Three protons and five neutrons in the 0f7/2 shell with a Gaussian force: bounds on the lowest I = 2, T = 1 level

Three protons and five neutrons occupy one j = 7/2 orbit, a finite basis of 16 states, as in the simplest model of ⁴⁸V on a ⁴⁰Ca core. In MeV,
H = −2 n₀ − 1.92 n₁ − 1.78 n₂ − 1.63 n₃ − 1.51 n₄ − 1.45 n₅ − 1.5 n₆ − 1.79 n₇,
where n_J counts the pairs of angular momentum J = 0, …, 7 (isospin 1 for even J, 0 for odd). The pair energies come, scaled and rounded, from an attraction ∝ exp(−r²/μ²) that is the same in all partial waves, with μ = 2 in units of the oscillator length. Bound E, the lowest of the 13 levels with total spin I = 2 and isospin T = 1.

Bounds are rounded outwards (lower ones down, upper ones up), and the certificate's collected terms down. Gaps and percentages come from the printed numbers.

⟨H⟩ depends only on the mean n_J ≥ 0, so minimizing it under any conditions that every state obeys bounds E from below. There are 8·7/2 = 28 pairs, so E ≥ 28·(−2) = −56. Written as a sum over pairs, T² fixes Y = n₀ + n₂ + n₄ + n₆ at T(T + 1)/2 + 3·8·6/8 = 19. Likewise I² fixes X = 2 n₁ + 6 n₂ + 12 n₃ + 20 n₄ + 30 n₅ + 42 n₆ + 56 n₇ at I(I + 1) + 8·6·j(j + 1) = 6 + 756 = 762. These sum rules give −51.04, at n₀ = 90/7, n₆ = 43/7 and n₇ = 9.

The square of the rank-k multipole operator (k = 2, …, 7) can't be negative. Recoupled into pairs, it is G_k = 8 + 2 Σ R_k(J) n_J ≥ 0, with R_k(J) = −8(−1)^J{7/2 7/2 J; 7/2 7/2 k} (a 6j symbol). The isovector one (k ≥ 1) is G′_k = 24 + 2 (Σ_(J even) − 3 Σ_(J odd)) R_k(J) n_J ≥ 0. The SO(5) quasi-spin Casimir gives n₀ = [(8 − v)(14 − v)/4 + t(t + 1) − 2]/8 at seniority v and reduced isospin t. State counting allows (v, t) = (2, 1), (4, 2), (4, 1), (6, 1) and (6, 0), with n₀ = 9/4, 7/4, 5/4, 1/2 and 1/4, so 1/4 ≤ n₀ ≤ 9/4.

Of these 15 inequalities the minimum violates eight. Each step imposes the violated one that raises the bound most. Only the closest runners-up are named, and bounds come from the unrounded minima.
1. G₇ = 8 − (12870 n₀ − 10010 n₁ + 6006 n₂ − 2730 n₃ + 910 n₄ − 210 n₅ + 30 n₆ − 2 n₇)/6435 is −17.7 there. Imposing G₇ ≥ 0 gives E ≥ −48.84, at n₀ ≈ 7.32, n₁ ≈ 4.31, n₆ ≈ 11.68 and n₇ ≈ 4.69. In its place, n₀ ≤ 9/4 would give −49.20, G₃ (which was −20) would give −49.34 and G′₃ (which was −19) would give −49.44.
2. G₃ = 8 − (462 n₀ + 286 n₁ + 22 n₂ − 186 n₃ − 202 n₄ + 6 n₅ + 238 n₆ − 98 n₇)/231 is −22.0 there. Imposing G₃ ≥ 0 gives E ≥ −48.22, at n₀ ≈ 0.00481, n₁ ≈ 2.04, n₂ ≈ 11.93, n₆ ≈ 7.06 and n₇ ≈ 6.96. In its place, G′₇ (which was −11) would give −48.37, n₀ ≤ 9/4 would give −48.41 and G′₂ (which was −3.2) would give −48.57.
3. G′₁ = 24 − (126 n₀ − 354 n₁ + 102 n₂ − 234 n₃ + 46 n₄ − 18 n₅ − 42 n₆ + 294 n₇)/63 is −11.6 there. Imposing G′₁ ≥ 0 gives E ≥ −47.66, at n₁ = 26/9, n₂ = 256/27, n₄ = 64/33, n₆ ≈ 7.58 and n₇ = 55/9. In its place, G₆ (which was −1.6) would give −48.14.
4. G₆ = 8 + (858 n₀ − 286 n₁ − 286 n₂ + 442 n₃ − 286 n₄ + 106 n₅ − 22 n₆ + 2 n₇)/429 is −1.90 there. Imposing G₆ ≥ 0 gives E ≥ −47.61, at n₁ ≈ 2.07, n₂ ≈ 10.28, n₃ ≈ 1.01, n₄ ≈ 0.627, n₆ ≈ 8.09 and n₇ ≈ 5.92. In its place, G′₂ (which was −4.6) would give −47.62.
5. G₄ = 8 + (1386 n₀ + 506 n₁ − 462 n₂ − 606 n₃ + 154 n₄ + 618 n₅ − 462 n₆ + 98 n₇)/693 is −2.64 there. Imposing G₄ ≥ 0 gives E ≥ −47.61, at n₀ ≈ 0.356, n₁ ≈ 2.44, n₂ ≈ 9.17, n₃ ≈ 0.555, n₄ ≈ 1.77, n₆ ≈ 7.70 and n₇ ≈ 6.01. In its place, n₀ ≥ 1/4 would give −47.61.
6. G′₂ = 24 + (210 n₀ − 510 n₁ + 98 n₂ − 30 n₃ − 70 n₄ + 330 n₅ − 70 n₆ − 294 n₇)/105 is −1.9 there. Imposing G′₂ ≥ 0 gives E ≥ −47.57, at n₀ ≈ 0.601, n₁ ≈ 2.13, n₂ ≈ 8.95, n₃ ≈ 0.927, n₄ ≈ 1.66, n₆ ≈ 7.79 and n₇ ≈ 5.94.
Now all 15 hold, and G₇ and G₆ are no longer tight. For a certificate, subtract the conditions with rounded multipliers, collect terms, and give all 28 pairs the lowest coefficient:
H ≥ H − 0.1214 G₃ − 0.0542 G′₁ − 0.02246 G₄ − 0.02119 G′₂ − 0.2685 (Y − 19) − 0.008432 (X − 762)
≥ 8.5664 − 2.0046 n₀ − 2.0046 n₁ − 2.0046 n₂ − 2.0046 n₃ − 2.0046 n₄ − 1.8020 n₅ − 2.0046 n₆ − 2.0047 n₇
≥ 8.5664 − 28·2.0047 ≥ −47.57.
Leaving out one group at a time, the linear program falls to −48.21 without the odd-rank G_k, to −48.14 without the G′_k and to −47.60 without the even-rank G_k, and can spare seniority.

Trial states in this sector bound E from above. The best I = 2, T = 1 vector in 236 determinants (20 ms), with n_J ≈ 1.28, 1.38, 5.26, 1.61, 4.93, 1.65, 7.54, 4.35, gives E ≤ −46.12. (A state of greatest G₂ does as well, to two decimals.) The best vector's excess of 1.45 MeV over −47.57 comes from the certificate's terms (multiplier times value in the unrounded state), led by 0.0542·8.29 for G′₁ (31%), 0.1214·2.88 for G₃ (24%), 0.2027·1.65 for n₅ (23%), 0.02119·8.99 for G′₂ (13%) and 0.02246·4.81 for G₄ (7%). The other 2% is rounding and smaller terms.

For O of the form a†a†a† (T1) or a†a†a (T2), the three-body terms of O†O + OO† ≥ 0 cancel, which leaves 37 matrix conditions on the n_J, of size ≤ 8. Step 6 violates 23, above all T2 at rank 3/2 and isospin 1/2. That one implies 98 n₀ − 25 n₁ + 10 n₂ − 28 n₃ + 41 n₄ + 167 n₅ − 39 n₆ − 27 n₇ ≥ 0, where step 6 has −327, and this cut alone gives −47.34. With all 37, a minimum (uncertified) has n_J ≈ 2.25, 1.31, 4.84, 1.51, 4.52, 1.31, 7.38, 4.86.
conditions | E ≥ | gap | time
sum rules | −51.04 | 384% | <1 ms
linear program | −47.57 | 113% | 2 ms
+ T1 | −46.77 | 51% | 20 ms
+ T2 | −46.62 | 39% | 40 ms
Gaps to the upper bound are shares of the 1.28 MeV of binding below −44.84, the mean energy of all T = 1 states. So −46.62 ≤ E ≤ −46.12 MeV, with the lower bound from the T2 row, whose own certificate isn't printed.

For 8 nucleons and I = 2, each isospin has its own value of Y, and so its own two lower bounds and upper bound:
T | levels | linear program | + T1, T2 | E ≤
0 | 13 | −47.84 | −46.84 | −46.60
1 | 13 | −47.57 | −46.62 | −46.12
2 | 8 | −46.97 | −46.02 | −45.69
3 | 1 | −45.81 | −45.08 | −44.20
The best trial state has T = 0, but these figures don't exclude T = 1 as the lowest.